Bounds on ground-state correlations in the spinless t–V model on the square tube at n = 3/8

Spinless fermions move on an infinite one-dimensional lattice with sites A, B, C and D in each cell. Each cell's bonds, with the far end's cell offset in brackets, are of two types:
  α (legs): A–A(1), B–B(1), C–C(1), D–D(1), with t = 1
  β (rungs): A–B, A–D, B–C, C–D, with t = 2
Each site has four bonds.

  H = Σ_bonds [−t T_ij + V n_i n_j],

with T_ij = c†_i c_j + h.c. and n_i = c†_i c_i. Here V = 6. There are n = 3/8 fermions per site, or 3/2 per cell, and e is the ground-state energy per site. What can be proved about ⟨n(A0) n(B0)⟩ and ⟨T(A0,A1)⟩ and about other local means, in any ground state averaged over the translations and point symmetries of H? Sites are named by position, so B1 is site B of cell 1.

Bounds and proved ranges are rounded outwards (lower ends down, upper ends up), and a tiny safety margin can shift even round values. Percentages and ratios come from the printed numbers.

The state's expectation values (moments) have the given density, and obey four more kinds of constraint. Minimizing and maximizing a mean over all symmetric moments that do so is a semidefinite program, whose dual certifies the range.

Positivity: ⟨O†O⟩ ≥ 0 for every O on one bond, and for all linear combinations of the following. Operators are taken from windows: those of radius 0 to 4, counted in bonds, around the sites A0 B0 C0 hold 3, 10, 18, 26 and 34 sites. The largest supplies c_i. That of radius 3 supplies n_i; c†_i c_j; c_i c_j; ñ_i c_j. Here a pair i, j is a bond; ñ_i = n_i − ½. Adjoints are included. Positivity is also imposed for all O on the sites A0 B0 C0 D0 A1 B1. These involve 552 moments and give e ≥ −0.632.

Energy: a ground state lies below every trial state. Uncorrelated sites, filled at random, have energy 1.6875. A Hartree–Fock state in a quadrupled cell (densities that differ by up to 0.88 on equivalent sites) gives e ≤ −0.380. Matrix-product states of bond dimension 16 and 40 give e ≤ −0.381 and −0.417. Large domains of trial states with densities 1/4 and 1/2 give e ≤ −0.516. So the moments' energy is held below −0.516.

Stationarity: ⟨[H, O]⟩ = 0 for every number-conserving O. A search among O of low degree gave one independent equation with no new moments.

Stability: the state is a ground state of H − μN for some chemical potential μ, so ⟨O†[H − μN, O]⟩ ≥ 0. This is imposed for linear combinations of one-site operators from the window of radius 3. Since μ is unknown, they have to conserve N. For Hermitian O it is the sum rule ⟨[O, [H, O]]⟩ ≥ 0:
  O = n(A0) gives 4⟨T(A0,B0)⟩ + 2⟨T(A0,A1)⟩ ≥ 0.

The table has the proved ranges as constraints are added, and then as some are weakened again.
constraints | ⟨n(A0) n(B0)⟩ | ⟨T(A0,A1)⟩ | seconds
single bonds and energy | 0.000 to 0.174 | −0.751 to 0.751 | <0.1
positivity and energy | 0.001 to 0.064 | −0.004 to 0.437 | 9
+ stationarity | 0.005 to 0.061 | −0.004 to 0.437 | 8
+ stability | 0.005 to 0.061 | −0.001 to 0.437 | 8
all four, with the mean-field ceiling −0.380 | 0.003 to 0.086 | −0.001 to 0.492 | 7
no energy ceiling | 0.001 to 0.376 | −0.001 to 0.598 | 5
no energy ceiling and no stability | 0.001 to 0.376 | −0.598 to 0.598 | 5
For ⟨n(A0) n(B0)⟩, stationarity narrows the range by 11%. With no ceiling it is 6.7 times as wide. For ⟨T(A0,A1)⟩, stationarity leaves the range as it is. With no ceiling it is 1.4 times as wide, and there stability cuts 50% of the range.

With all constraints, the proved ranges are these, beside uncertified values.
mean | bonds apart | proved range | best trial state | mean field
⟨T(A0,A1)⟩ | 1 | −0.001 to 0.437 | 0.064 | 0.106
⟨T(A0,B0)⟩ | 1 | 0.145 to 0.426 | 0.320 | 0.296
⟨T(A0,C0)⟩ | 2 | −0.187 to 0.275 | 0.192 | 0.250
⟨T(A0,B1)⟩ | 2 | −0.049 to 0.162 | 0.007 | −0.001
⟨T(A0,A2)⟩ | 2 | −0.284 to 0.306 | 0.0003 | 0.076
⟨n(A0) n(B0)⟩ | 1 | 0.005 to 0.061 | 0.009 | 0.014
⟨n(A0) n(A1)⟩ | 1 | 0.002 to 0.066 | 0.023 | 0.038
⟨n(A0) n(A2)⟩ | 2 | 0.059 to 0.342 | 0.279 | 0.208
⟨n(A0) n(C0)⟩ | 2 | 0.134 to 0.320 | 0.238 | 0.225
⟨n(A0) n(B1)⟩ | 2 | 0.162 to 0.302 | 0.270 | 0.239

The ranges exclude none of the mean-field values. The energy itself is known to 5.3% of the 2.204 gained over the uncorrelated sites: −0.632 ≤ e ≤ −0.516.